Exact dimer ground states of a spin-½ chain with two dimers and a lone spin per cell

Each cell n ∈ ℤ has spins aₙ, bₙ, cₙ, dₙ and fₙ of length ½ (ħ = 1), in that order. With Tₙ = aₙ + bₙ and Uₙ = cₙ + dₙ,

H = D + λV, D = Σₙ [0.5 Tₙ² + 0.5 Uₙ²], V = Σₙ [fₙ·Tₙ₊₁ + 2 cₙ·Tₙ + aₙ₊₁·Uₙ].

Singlets on these dimers have energy 0. Bracket the range −λ₋ ≤ λ ≤ λ₊ in which no state is lower.

Bounds are rounded outwards (lower ones down, upper ones up), but values after ≈ are rounded to the nearest. Percentages come from the printed bounds.

If C is a spin, or a sum of spins, outside a dimer of total spin T, and has length at most ℓ, then −r T²/2 ≤ C·T ≤ ℓ T²/2, with r = 1 for ℓ = ½ and ℓ + 1 otherwise, the triplet being the worst case. H ≥ 0 as long as each dimer's term in D pays for its terms in λV.

For λ > 0, the terms of V, grouped by dimer, obey (fₙ₋₁ + cₙ)·Tₙ + cₙ·Tₙ ≥ −(2 + 1) Tₙ²/2 and aₙ₊₁·Uₙ ≥ −Uₙ²/2, so λ₊ ≥ 1/3. H is also the sum of the translates of

0.5 T₂² + 0.18 U₁² + 0.32 U₂² + λ[f₁·T₂ + 2 c₂·T₂ + a₂·U₁],

which on c₁…d₂ first turns negative at |λ| = 0.4612 for total spin ½, 0.5234 for 3/2 and 1.0541 for 5/2 (and no sooner for any other), so λ₊ ≥ 0.461.

Any state with ⟨λV⟩ < 0 wins once |λ| > ⟨D⟩/|⟨V⟩|. Trial states that gained little or nothing are left out. As a product state that repeats every two cells, couple a₁ + d₁ (spin 1) with c₁ to total spin ½, pointing up, so that, for example, ⟨a₁·c₁⟩ = −1/2, ⟨aᶻ₁⟩ = 1/3 and ⟨cᶻ₁⟩ = −1/6; likewise a₂ + d₂ with c₂, pointing down; couple f₁ with b₂ to a singlet, so that ⟨f₁·b₂⟩ = −3/4; likewise f₂ with b₃. Per cell this has ⟨D⟩ = 1 and ⟨V⟩ = −65/36, so λ₊ ≤ 36/65 ≈ 0.5538. The best state of a finite run, with singlets and unpolarized lone spins elsewhere, gives λ₊ ≤ 0.5147 on f₁…d₂ (total spin ½), 0.4978 on f₁…b₃ (0) and 0.4781 on f₁…d₃ (0). Matrix-product states of bond dimension χ give λ₊ ≤ 1.1173/2.3492 ≤ 0.4757 (χ = 8) and 1.0930/2.3027 ≤ 0.4747 (χ = 16). The shares printed above for c₁…d₂ are rounded, so its optimized bound below is higher. Sharing each term among its copies in a cluster, equally or optimally, gives these lower bounds on λ₊:

best cluster tried of each length | equal shares | optimized | short of 0.4747 by | time
c₁…c₂ | 0.333 | 0.333 | 30% | 0.02 s
c₁…d₂ | 0.438 | 0.462 | 2.7% | 0.02 s
b₁…d₂ | 0.438 | 0.462 | 2.7% | 0.03 s
a₁…d₂ | 0.369 | 0.4647 | 2.1% | 0.05 s
f₁…d₃ | 0.430 | 0.4647 | 2.1% | 0.2 s
a₁…a₃ | 0.342 | 0.4668 | 1.7% | 0.5 s
c₁…d₃ | 0.4289 | 0.4678 | 1.5% | 3 s

So 0.4678 ≤ λ₊ ≤ 0.4747. The lower bound comes from the row c₁…d₃, and the upper from the state with χ = 16, by separate certificates that are not printed.

For λ < 0, the terms of −V, grouped by dimer, obey −(fₙ₋₁ + cₙ)·Tₙ − cₙ·Tₙ ≥ −(1 + 1/2) Tₙ²/2 and −aₙ₊₁·Uₙ ≥ −(1/2) Uₙ²/2, so λ₋ ≥ 2/3. H is also the sum of the translates of

0.5 T₂² + 0.5 U₂² + λ[f₁·T₂ + 2 c₂·T₂ + a₃·U₂],

which on f₁…a₃ first turns negative at |λ| = 0.8705 for total spin ½, 0.8000 for 3/2, 0.8000 for 5/2 and 1.0000 for 7/2, so λ₋ ≥ 0.8.

As a product state that repeats every cell, couple b₁ + c₁ (spin 1) with d₁ to total spin ½, pointing up, so that, for example, ⟨b₁·d₁⟩ = −1/2, ⟨bᶻ₁⟩ = 1/3 and ⟨dᶻ₁⟩ = −1/6; point a₁, f₁ up. Per cell this has ⟨D⟩ = 7/6 and ⟨V⟩ = 4/3, so λ₋ ≤ 7/8 ≈ 0.8750. Finite runs give λ₋ ≤ 0.8498 on f₁…d₂ (total spin 3/2), 0.8307 on f₁…b₃ (1) and 0.8169 on f₁…d₃ (2). Matrix-product states give λ₋ ≤ 1.2725/1.5766 ≤ 0.8072 (χ = 4) and 1.2367/1.5371 ≤ 0.8046 (χ = 8). Clusters give these lower bounds on λ₋:

best cluster tried of each length | equal shares | optimized | short of 0.8046 by | time
c₁…c₂ | 0.666 | 0.666 | 17% | 0.02 s
f₁…a₃ | 0.7999 | 0.8 | 0.57% | 0.03 s
d₁…a₃ | 0.7999 | 0.7999 | 0.58% | 0.03 s
c₁…a₃ | 0.743 | 0.8002 | 0.55% | 0.07 s
f₁…d₃ | 0.766 | 0.8005 | 0.51% | 0.2 s
d₁…d₃ | 0.766 | 0.8005 | 0.51% | 0.5 s
f₁…a₄ | 0.7999 | 0.8024 | 0.27% | 2 s

So 0.8024 ≤ λ₋ ≤ 0.8046. The lower bound comes from the row f₁…a₄, and the upper from the state with χ = 8, by separate certificates that are not printed.